Foreseeing from small pieces where a 2-RDM bound needs help: 10 electrons in 8 orbitals of dimethylformamide with its C4–O bond stretched to 1.80 Å

Dimethylformamide (C₃H₇NO, SMILES CN(C)C=O, with its heavy atoms numbered from the left), with its C4–O bond stretched from 1.21 to 1.80 Å. Its heavy atoms lie in the xy plane. Bond lengths in Å: N–C4 1.34; C4–H12 1.11. We keep 10 electrons in 8 localized RHF/6-31G orbitals, and freeze the other 30. Filled in the mean field: 1 = σ(C4–H12), 2 = πz(N–C4), 3 = pz(O), 4 = p(O), 5 = σ(C4–O). Empty: 6 = σ*(C4–O), 7 = πz*(N–C4), 8 = σ*(C4–H12).

H = Σ h_pq E_pq + ½ Σ (pq|rs)(E_pq E_rs − δ_qr E_ps), where E_pq = a_p†a_q + b_p†b_q, and a and b annihilate up and down electrons. Our bounds are for this finite model, defined by these rounded integrals, with h_pq = h_qp, (pq|rs) = (qp|rs) = (rs|pq) and all others zero. Repulsion integrals under 12 were replaced by their mean field. All energies are in millihartree.
h11 = −3774, h22 = −3165, h33 = −4169, h44 = −4182, h55 = −4319, h66 = −4155, h77 = −3408, h88 = −2895, h14 = 19, h15 = −84, h16 = −128, h18 = −426, h23 = −86, h27 = 348, h37 = −149, h48 = −59, h56 = 223, h58 = −42, h68 = 13
(11|11) = 692, (11|22) = 324, (11|33) = 235, (11|44) = 232, (11|55) = 390, (11|66) = 320, (11|77) = 451, (11|88) = 640, (22|22) = 561, (22|33) = 205, (22|44) = 201, (22|55) = 309, (22|66) = 260, (22|77) = 441, (22|88) = 321, (33|33) = 726, (33|44) = 666, (33|55) = 448, (33|66) = 605, (33|77) = 283, (33|88) = 236, (44|44) = 750, (44|55) = 447, (44|66) = 611, (44|77) = 272, (44|88) = 233, (55|55) = 609, (55|66) = 549, (55|77) = 450, (55|88) = 399, (66|66) = 664, (66|77) = 370, (66|88) = 325, (77|77) = 527, (77|88) = 443, (88|88) = 641
(15|15) = 17, (16|16) = 15, (17|17) = 35, (18|18) = 161, (27|27) = 113, (34|34) = 36, (35|35) = 19, (36|36) = 29, (37|37) = 30, (45|45) = 17, (46|46) = 30, (56|56) = 163, (57|57) = 42, (58|58) = 22, (67|67) = 19, (68|68) = 13, (78|78) = 24
(11|15) = 29, (11|16) = −26, (11|23) = 15, (11|27) = −83, (11|37) = −38, (11|48) = −15, (11|56) = 98, (11|58) = 33, (22|16) = −15, (22|18) = 58, (22|27) = 98, (22|37) = −38, (22|56) = 66, (22|68) = −18, (33|15) = −13, (33|16) = 39, (33|18) = 34, (33|27) = −38, (33|37) = 98, (33|48) = 28, (33|56) = −157, (44|15) = −14, (44|16) = 40, (44|18) = 32, (44|27) = −35, (44|37) = 87, (44|48) = 34, (44|56) = −164, (55|16) = 22, (55|18) = 97, (55|23) = 13, (55|27) = −85, (55|56) = 52, (55|58) = −12, (55|68) = −12, (66|16) = 36, (66|18) = 69, (66|27) = −61, (66|37) = 55, (66|48) = 20, (66|56) = −97, (66|58) = −12, (77|15) = 19, (77|18) = 106, (77|27) = −44, (77|37) = −41, (77|56) = 106, (77|68) = −13, (88|15) = 21, (88|16) = −25, (88|23) = 15, (88|27) = −79, (88|37) = −36, (88|48) = −16, (88|56) = 103, (88|58) = 25
(12|17) = −16, (12|78) = −12, (15|18) = 12, (15|56) = 18, (15|58) = 16, (16|56) = −19, (17|57) = 23, (17|67) = 12, (17|78) = 26, (18|27) = −30, (18|37) = −12, (18|56) = 40, (18|68) = −17, (23|27) = −16, (25|57) = −19, (25|67) = −12, (27|56) = −29, (35|36) = −17, (35|57) = −13, (35|67) = −12, (37|56) = −55, (45|46) = −19, (48|56) = −16, (57|67) = 26, (57|78) = 16, (58|68) = 15

We want to raise a lower bound on the energy E of the lowest singlet. In a large molecule, trying every condition would be too slow. Can small pieces of it, as in the method of increments, tell us which to add? The variational 2-RDM (two-electron reduced density matrix) lower bound, or bootstrap, is a semidefinite program. Its unknowns are the one- and two-body moments (expectation values), and it minimizes ⟨H⟩ under conditions that the true state meets. The moments that it finds, the minimizer, need not be those of any state. They can be taken real, and averaged over spin rotations and the changes of orbitals' signs that leave H unchanged. We start with the sum rules ⟨N⟩ = 10, ⟨E_pq N⟩ = 10⟨E_pq⟩ and ⟨S²⟩ = 0, and with ⟨O†O⟩ ≥ 0 for every O that removes two electrons (the P condition), adds two (Q) or moves one (G). At each step we try several further conditions, and keep the cheapest that gains at least two thirds as much as the best.

For orbital 1, say, α1 = a1†a1, β1 = b1†b1, α1′ = 1 − α1, n1 = E11, m1 = 2 − n1, S1 is its spin, and z1, s1 and d1 project on zero, single and double occupation. A configuration lists the number of electrons in each orbital. The upper bound comes from a truncated configuration-interaction (CI) trial state, here multireference CISD (up to two electrons moved from 22222000 or 22122010), at −22316.414. Its main configurations, with their weights rounded down, are 22222000 86.0%, 22122010 4.3%, 22121110 3.9%, 22220200 1.4%, 20222020 1.0%, 02222002 0.64%. We build several such states with the help of full CI, which is affordable here, and pick one with a small error. Full CI also guides the search, by showing how much is left to gain. Numbers are computed in floating point unless they are called proved. Proved bounds are rounded outwards. Unproved energies and gains can be off by 1 in their last digit, as we round them so that they add up. Working uses the printed numbers, an expectation value given without working uses the unrounded moments, and a 0 may be a small number rounded.

We group each empty orbital with the filled one with which it has the largest exchange integral (pq|pq), which gives {1,8}, {2,7}, {3}, {4} and {5,6}. A piece is a few of these groups, with the other orbitals frozen at their mean-field occupations. P, Q and G are exact for two electrons or two holes, so the error starts with pairs of groups. We compare them with the lowest singlet of each such piece that has two to four empty orbitals.
piece | filled orbitals | largest integral that excites both | gap
{1,2,7,8} | σ(C4–H12) and πz(N–C4) | (18|27) = −30 | 0.940
{1,5,6,8} | σ(C4–H12) and σ(C4–O) | (18|56) = 40 | 0.611
{2,5,6,7} | πz(N–C4) and σ(C4–O) | (27|56) = −29 | 1.966
If these errors simply added, the whole bound's would be 3.517.

Step 1. P, Q and G give −22337.656, which leaves a gap of 21.242. We show a few of the moments, rounded, in units of 10⁻³. We mostly pick ones that differ a lot from the trial state's, or that a test below depends on.
moment | meaning | trial state | minimizer
n7 | electrons in πz*(N–C4) | 123 | 173
z1 | σ(C4–H12) empty | 7 | 13
m1m3 | holes in σ(C4–H12) times holes in pz(O) | 2 | 25
m1n8 | holes in σ(C4–H12) times electrons in σ*(C4–H12) | 29 | 51
n6n7 | electrons in σ*(C4–O) times electrons in πz*(N–C4) | 44 | 125
E65 | an electron from σ(C4–O) to σ*(C4–O) | −146 | −160
E12E52 | electrons from πz(N–C4) to σ(C4–H12) and from πz(N–C4) to σ(C4–O) | 4 | 13
Against the trial state, the minimizer changes the terms of H that move no electrons by +39.21. Among the others, it saves most on moving an electron from σ(C4–O) to σ*(C4–O) (−9.99), then a pair from σ(C4–O) to σ*(C4–O) (−9.49), then a pair from σ(C4–H12) to σ*(C4–H12) (−8.23).
With K = n6 + n7 + n8 electrons excited, ⟨K(K − 1)⟩/⟨K⟩ would be 1 for double excitations alone. It is 0.80 in the trial state and 1.53 in the minimizer, whose excitations come in larger bunches.

To find the numbered tests, we scan thousands of simple inequalities at the minimizer, and pick a few that it breaks, favouring short ones with a large estimated gain.

(1) An odd number of electrons in σ(C4–H12), pz(O) and σ*(C4–H12) leaves a net spin. With Y = m1 − m3 − n8 + 1 and T = S1 + S3 + S8, Y + 2Tz is odd, so its square is at least 1, and averaging over rotations gives 3Y² + 4T² ≥ 3.
⟨Y²⟩ = ⟨1 + 3 m1 − m3 − n8 + 2 z1 + 2 z3 + 2 d8 − 2 m1m3 − 2 m1n8 + 2 m3n8⟩ = 1000 + 3(30) − 138 − 28 + 2(13) + 2(9) + 2(13) − 2(25) − 2(51) + 2(11) = 864
⟨T²⟩ = ⟨¾ s1 + ¾ s3 + ¾ s8 + 2 S1·S3 + 2 S1·S8 + 2 S3·S8⟩ = ¾(4) + ¾(121) + ¾(3) + 2(−1) + 2(−2) + 2(−1) = 88
⟨3Y² + 4T² − 3⟩ = 3(864) + 4(88) − 3000 = −56, which is impossible. The trial state gives 37.

Erdahl's T2 condition is ⟨O†O + OO†⟩ ≥ 0 for any sum O of products of a creator followed by two annihilators. The three-body terms cancel.
(2) This tests the amplitude for moving two electrons from πz(N–C4) to σ(C4–H12) and σ(C4–O) with the T2 operators u = b1†a1a2, v = b2†a1a5 and w = b5†a1a2, writing (u,v) for ⟨u†v + vu†⟩.
(u,u) = ⟨α1β1′α2 + α1′β1α2′⟩ = ⟨½ m1 − z1 + ⅔ S1·S2⟩ = ½(30) − 13 + ⅔(−1) ≈ 1.3
(v,v) = ⟨α1β2′α5 + α1′β2α5′⟩ = ⟨½ m2 − ¼ m1m2 + ¼ m1m5 − ¼ m2m5 + ⅓ S1·S2 + ⅓ S1·S5 + ⅓ S2·S5⟩ = ½(39) − ¼(8) + ¼(28) − ¼(23) + ⅓(−1) + ⅓(−2) + ⅓(0) = 17.75
(w,w) = ⟨α1α2β5′ + α1′α2′β5⟩ = ⟨½ m5 + ¼ m1m2 − ¼ m1m5 − ¼ m2m5 + ⅓ S1·S2 + ⅓ S1·S5 + ⅓ S2·S5⟩ = ½(116) + ¼(8) − ¼(28) − ¼(23) + ⅓(−1) + ⅓(−2) + ⅓(0) ≈ 46
(u,v) = ⟨−a5†b1†b2a2⟩ = ⟨−½ E12E52⟩ = −½(13) = −6.5
(u,w) = ⟨−b5†b1 + b5†b1α1′ + b5†b1α2′⟩ = ⟨−½ E51 + ½ E51m1 + ⅓ E51m2 − ⅙ E52E21⟩ = −½(14) + ½(−1) + ⅓(−6) − ⅙(−6) = −8.5
(v,w) = ⟨−a5†b5†b2a2⟩ = ⟨−½ E52²⟩ = −½(10) = −5
For O = 6u + 2v + w, (O,O) = 36(1.3) + 4(17.75) + 46 + 24(−6.5) + 12(−8.5) + 4(−5) ≈ −114, which is impossible. The trial state gives 50.

T1 is like T2, but for products of three annihilators. Braces limit O to some orbitals. Doublet or quartet limits O to that spin. We can ask that a few orbitals have a positive reduced density matrix, with only the electron numbers and spins that the other orbitals can complete. Its higher moments are new unknowns, shared with any other condition on those orbitals.
A condition's cost is its number of Lagrange multipliers: one for an equation or inequality, and r(r + 1)/2 for each spin block with r rows, which makes 6304 for P, Q and G. Its gain is the rise in the bound when we add it and solve again. Its gain in its piece is defined in the same way, for the piece made of its own orbitals, with the conditions kept so far that lie there.
condition | cost | gain in its piece | gain
T1 on {1,2,7,8} | 220 | 0.909 | 0.347
T1 on {2,5,6,7} | 220 | 1.939 | 0.023
quartet T2 on {1,5,6,8} | 300 | 0.574 | 1.471
density matrix of {1,2,7,8} | 902 | 0.940 | 1.104
density matrix of {1,5,6,8} | 902 | 0.611 | 3.261
density matrix of {2,5,6,7} | 902 | 1.966 | 1.516
We keep the density matrix of {1,5,6,8}, and the gap falls to 17.981.

Step 2. The unit is now 10⁻⁴.
moment | meaning | trial state | minimizer
n6 | electrons in σ*(C4–O) | 900 | 1364
m1m3 | holes in σ(C4–H12) times holes in pz(O) | 19 | 209
m1n8 | holes in σ(C4–H12) times electrons in σ*(C4–H12) | 289 | 455
n6n7 | electrons in σ*(C4–O) times electrons in πz*(N–C4) | 443 | 1248
E65 | an electron from σ(C4–O) to σ*(C4–O) | −1458 | −1636
⟨K(K − 1)⟩/⟨K⟩ is 1.35, against 0.80 in the trial state.

The negative eigenvalues of the whole T1 matrix, over spin orbitals, add up to −1955 in those units, with most weight on products of the orbitals 178 (12%), 128 (7%), 577 (6%) and 377 (6%). Those of T2 add up to −14128, led by 3†18 (2%), 7†56 (2%), 5†56 (2%) and 3†57 (2%).

(3) This tests the amplitude for moving an electron from σ(C4–H12) to σ(C4–O) with the T2 operators u = b3†a1a8 and v = b3†a5a8.
(u,u) = ⟨α1β3′α8 + α1′β3α8′⟩ = ⟨½ m1 − ¼ m1m3 − ¼ m1n8 + ¼ m3n8 + ⅓ S1·S3 + ⅓ S1·S8 + ⅓ S3·S8⟩ = ½(298) − ¼(209) − ¼(455) + ¼(57) + ⅓(2) + ⅓(−20) + ⅓(−4) ≈ −10.1, which is already impossible
(v,v) = ⟨β3′α5α8 + β3α5′α8′⟩ = ⟨½ m5 − ¼ m3m5 + ¼ m3n8 − ¼ m5n8 + ⅓ S3·S5 + ⅓ S3·S8 + ⅓ S5·S8⟩ = ½(1158) − ¼(757) + ¼(57) − ¼(106) + ⅓(−148) + ⅓(−4) + ⅓(−4) = 325.5
(u,v) = ⟨−a5†a1 + a5†a1β3′ + a5†a1α8⟩ = ⟨−½ E51 + ⅓ E51m3 + ⅙ E51n8 − ⅙ E53E31 − ⅙ E81E58⟩ = −½(153) + ⅓(39) + ⅙(0) − ⅙(26) − ⅙(−11) = −66
For O = 5u + v, (O,O) = 25(−10.1) + 325.5 + 10(−66) = −587, which is impossible. The trial state gives 292.

T2′ extends T2 by letting each of its two squares add its own single annihilators, on any of the same orbitals, to O.
condition | cost | gain in its piece | gain
T1 on {2,5,6,7} | 220 | 1.939 | 0.015
quartet T2 on {1,2,7,8} | 300 | 0.909 | 0.018
quartet T2 on {1,5,6,8} | 300 | 0.000 | 0.000
T1 on {1,4,5,6,8} | 875 | 0.093 | 0.376
density matrix of {1,2,7,8} | 902 | 0.940 | 1.044
density matrix of {2,5,6,7} | 902 | 1.966 | 1.577
quartet T2 on {1,4,5,6,8} | 1275 | 0.083 | 0.477
T2′ on {2,5,6,7} | 2928 | 1.966 | 0.642
The last addition has cut the gain of quartet T2 on {1,5,6,8} from 1.471 to 0.000. We keep the density matrix of {2,5,6,7}, and the gap falls to 16.404.

Step 3. The unit is now 10⁻³.
moment | meaning | trial state | minimizer
n6 | electrons in σ*(C4–O) | 90 | 133
n7 | electrons in πz*(N–C4) | 123 | 171
m1m3 | holes in σ(C4–H12) times holes in pz(O) | 2 | 22
m1n8 | holes in σ(C4–H12) times electrons in σ*(C4–H12) | 29 | 46
E65 | an electron from σ(C4–O) to σ*(C4–O) | −146 | −169
⟨K(K − 1)⟩/⟨K⟩ is 1.18, against 0.80 in the trial state.

(4) This tests the amplitude for moving an electron from σ(C4–H12) to σ(C4–O) with the T2 operators u = a3†a1a8, v = a3†a5a8 and w = b3†a1b1.
(u,u) = ⟨α1α3′α8 + α1′α3α8′⟩ = ⟨½ m1 − ¼ m1m3 − ¼ m1n8 + ¼ m3n8 − ⅓ S1·S3 + ⅓ S1·S8 − ⅓ S3·S8⟩ = ½(30) − ¼(22) − ¼(46) + ¼(6) − ⅓(0) + ⅓(−2) − ⅓(0) ≈ −1.2, which is already impossible
(v,v) = ⟨α3′α5α8 + α3α5′α8′⟩ = ⟨½ m5 − ¼ m3m5 + ¼ m3n8 − ¼ m5n8 − ⅓ S3·S5 − ⅓ S3·S8 + ⅓ S5·S8⟩ = ½(114) − ¼(67) + ¼(6) − ¼(11) − ⅓(−10) − ⅓(0) + ⅓(0) ≈ 42
(w,w) = ⟨α1β1β3′ + α1′β1′β3⟩ = ⟨½ m3 + z1 − ½ m1m3⟩ = ½(137) + 12 − ½(22) = 69.5
(u,v) = ⟨−a5†a1 + a5†a1α3′ + a5†a1α8⟩ = ⟨−½ E51 + ⅙ E51m3 + ⅙ E51n8 + ⅙ E53E31 − ⅙ E81E58⟩ = −½(17) + ⅙(2) + ⅙(1) + ⅙(5) − ⅙(−2) ≈ −6.8
(u,w) = ⟨a8†b3†b1a3⟩ = ⟨−⅙ E81m3 + ⅓ E83E31⟩ = −⅙(−7) + ⅓(13) = 5.5
(v,w) = 0
For O = 12u + 2v − w, (O,O) = 144(−1.2) + 4(42) + 69.5 + 48(−6.8) − 24(5.5) − 4(0) ≈ −394, which is impossible. The trial state gives 198.

From here on, if no candidate gains much, we also try T2′ on one or two pieces of three groups, which we pick by an estimate on the whole molecule.
condition | cost | gain in its piece | gain
T1 on {1,2,4,7,8} | 875 | 0.908 | 0.364
density matrix of {1,2,7,8} | 902 | 0.940 | 1.083
quartet T2 on {2,4,5,6,7} | 1275 | 0.000 | 0.000
T2′ on {2,3,5,6,7} | 10455 | 2.724 | 0.867
T2′ on {1,2,5,6,7,8} | 30201 | 1.440 | 4.150
We keep T2′ on {1,2,5,6,7,8}, and the gap falls to 12.254.

Step 4. The unit is now 10⁻⁴.
moment | meaning | trial state | minimizer
n7 | electrons in πz*(N–C4) | 1226 | 1689
m1n8 | holes in σ(C4–H12) times electrons in σ*(C4–H12) | 289 | 382
m4n8 | holes in p(O) times electrons in σ*(C4–H12) | 11 | 83
S3·S7 | spin correlation of pz(O) and πz*(N–C4) | −617 | −863
E65 | an electron from σ(C4–O) to σ*(C4–O) | −1458 | −1711
Against the trial state, the minimizer changes the terms of H that move no electrons by +35.82. Among the others, it saves most on moving an electron from σ(C4–O) to σ*(C4–O) (−12.89), then two electrons from pz(O) and σ(C4–O) to σ*(C4–O) and πz*(N–C4) (−8.34), then an electron from pz(O) to πz*(N–C4) (−5.51).
⟨K(K − 1)⟩/⟨K⟩ is 1.04, against 0.80 in the trial state.

The negative eigenvalues of T1 add up to −778, led by 367 (11%), 178 (9%), 148 (9%) and 377 (9%). Those of T2 add up to −4685, led by 5†37 (5%), 5†36 (3%), 7†36 (3%) and 3†37 (3%).

(5) An odd number of electrons in σ(C4–H12), p(O) and σ*(C4–H12) leaves a net spin. With Y = m1 + m4 − n8 − 1 and T = S1 + S4 + S8, Y + 2Tz is odd, so 3Y² + 4T² ≥ 3.
⟨Y²⟩ = ⟨1 − m1 − m4 + 3 n8 + 2 z1 + 2 z4 + 2 d8 + 2 m1m4 − 2 m1n8 − 2 m4n8⟩ = 10000 − 272 − 123 + 3(220) + 2(94) + 2(37) + 2(86) + 2(43) − 2(382) − 2(83) = 9855
⟨T²⟩ = ⟨¾ s1 + ¾ s4 + ¾ s8 + 2 S1·S4 + 2 S1·S8 + 2 S4·S8⟩ = ¾(85) + ¾(49) + ¾(48) + 2(1) + 2(−18) + 2(−29) = 44.5
⟨3Y² + 4T² − 3⟩ = 3(9855) + 4(44.5) − 30000 = −257, which is impossible. The trial state gives 36.

condition | cost | gain in its piece | gain
quartet T2 on {1,2,7,8} | 300 | 0.909 | 0.000
quartet T2 on {1,5,6,8} | 300 | 0.000 | 0.000
T1 on {1,2,4,7,8} | 875 | 0.908 | 0.144
density matrix of {1,2,7,8} | 902 | 0.940 | 0.091
T2′ on {1,2,4,7,8} | 10455 | 0.939 | 0.282
T2′ on {2,3,5,6,7} | 10455 | 2.724 | 0.925
We keep T2′ on {2,3,5,6,7}, and the gap falls to 11.329.

Step 5.
moment | meaning | trial state | minimizer
n6 | electrons in σ*(C4–O) | 900 | 1265
n7 | electrons in πz*(N–C4) | 1226 | 1629
m1n8 | holes in σ(C4–H12) times electrons in σ*(C4–H12) | 289 | 385
m4n8 | holes in p(O) times electrons in σ*(C4–H12) | 11 | 92
E65 | an electron from σ(C4–O) to σ*(C4–O) | −1458 | −1698
⟨K(K − 1)⟩/⟨K⟩ is 0.99, against 0.80 in the trial state.

(6) An odd number of electrons in σ(C4–H12), πz(N–C4), p(O) and σ*(C4–H12) leaves a net spin. With Y = m1 + m2 + m4 − n8 − 1 and T = S1 − S2 + S4 + S8, Y + 2Tz is odd, so 3Y² + 4T² ≥ 3.
⟨Y²⟩ = ⟨1 − m1 − m2 − m4 + 3 n8 + 2 z1 + 2 z2 + 2 z4 + 2 d8 + 2 m1m2 + 2 m1m4 − 2 m1n8 + 2 m2m4 − 2 m2n8 − 2 m4n8⟩ = 9800
⟨T²⟩ = ⟨¾ s1 + ¾ s2 + ¾ s4 + ¾ s8 − 2 S1·S2 + 2 S1·S4 + 2 S1·S8 − 2 S2·S4 − 2 S2·S8 + 2 S4·S8⟩ = 103
⟨3Y² + 4T² − 3⟩ = 3(9800) + 4(103) − 30000 = −188, which is impossible. The trial state gives 39.

condition | cost | gain in its piece | gain
T1 on {1,2,7,8} | 220 | 0.909 | 0.000
T1 on {1,5,6,8} | 220 | 0.000 | 0.000
T1 on {2,5,6,7} | 220 | 0.000 | 0.000
T1 on {2,4,5,6,7} | 875 | 0.006 | 0.000
quartet T2 on {1,4,5,6,8} | 1275 | 0.083 | 0.372
quartet T2 on {1,2,5,6,7,8} | 4095 | 0.000 | 0.000
T2′ on {1,2,4,7,8} | 10455 | 0.939 | 0.297
T2′ on {1,4,5,6,8} | 10455 | 0.150 | 0.705
We keep T2′ on {1,4,5,6,8}, and the gap falls to 10.624.

At two of the five steps, a condition with the largest gain in its piece also gained most in the whole. But at one of those steps it shared that largest gain with one that did worse in the whole. These five additions cost 52915. Leaving out each addition in turn would lose 0.029, 0.027, 3.996, 1.065 and 0.705. For comparison, P, Q and G would leave 13.713 with all of T1 at a cost of 15792, or 6.335 with all of T2′ at a cost of 164856.

For the conditions that we kept, the Lagrange multipliers write H as a constant plus terms with nonnegative expectation values (a sum-of-squares certificate, too long to print). Rounding them and the trial state, checking in exact arithmetic and rounding the result outwards proves −22327.039 ≤ E ≤ −22316.414.
Evaluating the certificate in the trial state shows where the remaining gap is, rounded so as to add up: 0.159 in P, 0.976 in Q, 4.788 in G, 0.154 in the density matrix of {1,5,6,8}, 0.057 in the density matrix of {2,5,6,7}, 2.376 in T2′ on {1,2,5,6,7,8}, 1.432 in T2′ on {2,3,5,6,7} and 0.682 in T2′ on {1,4,5,6,8}. Full CI gives −22320.815, so 4.401 of the gap is the trial state's own error.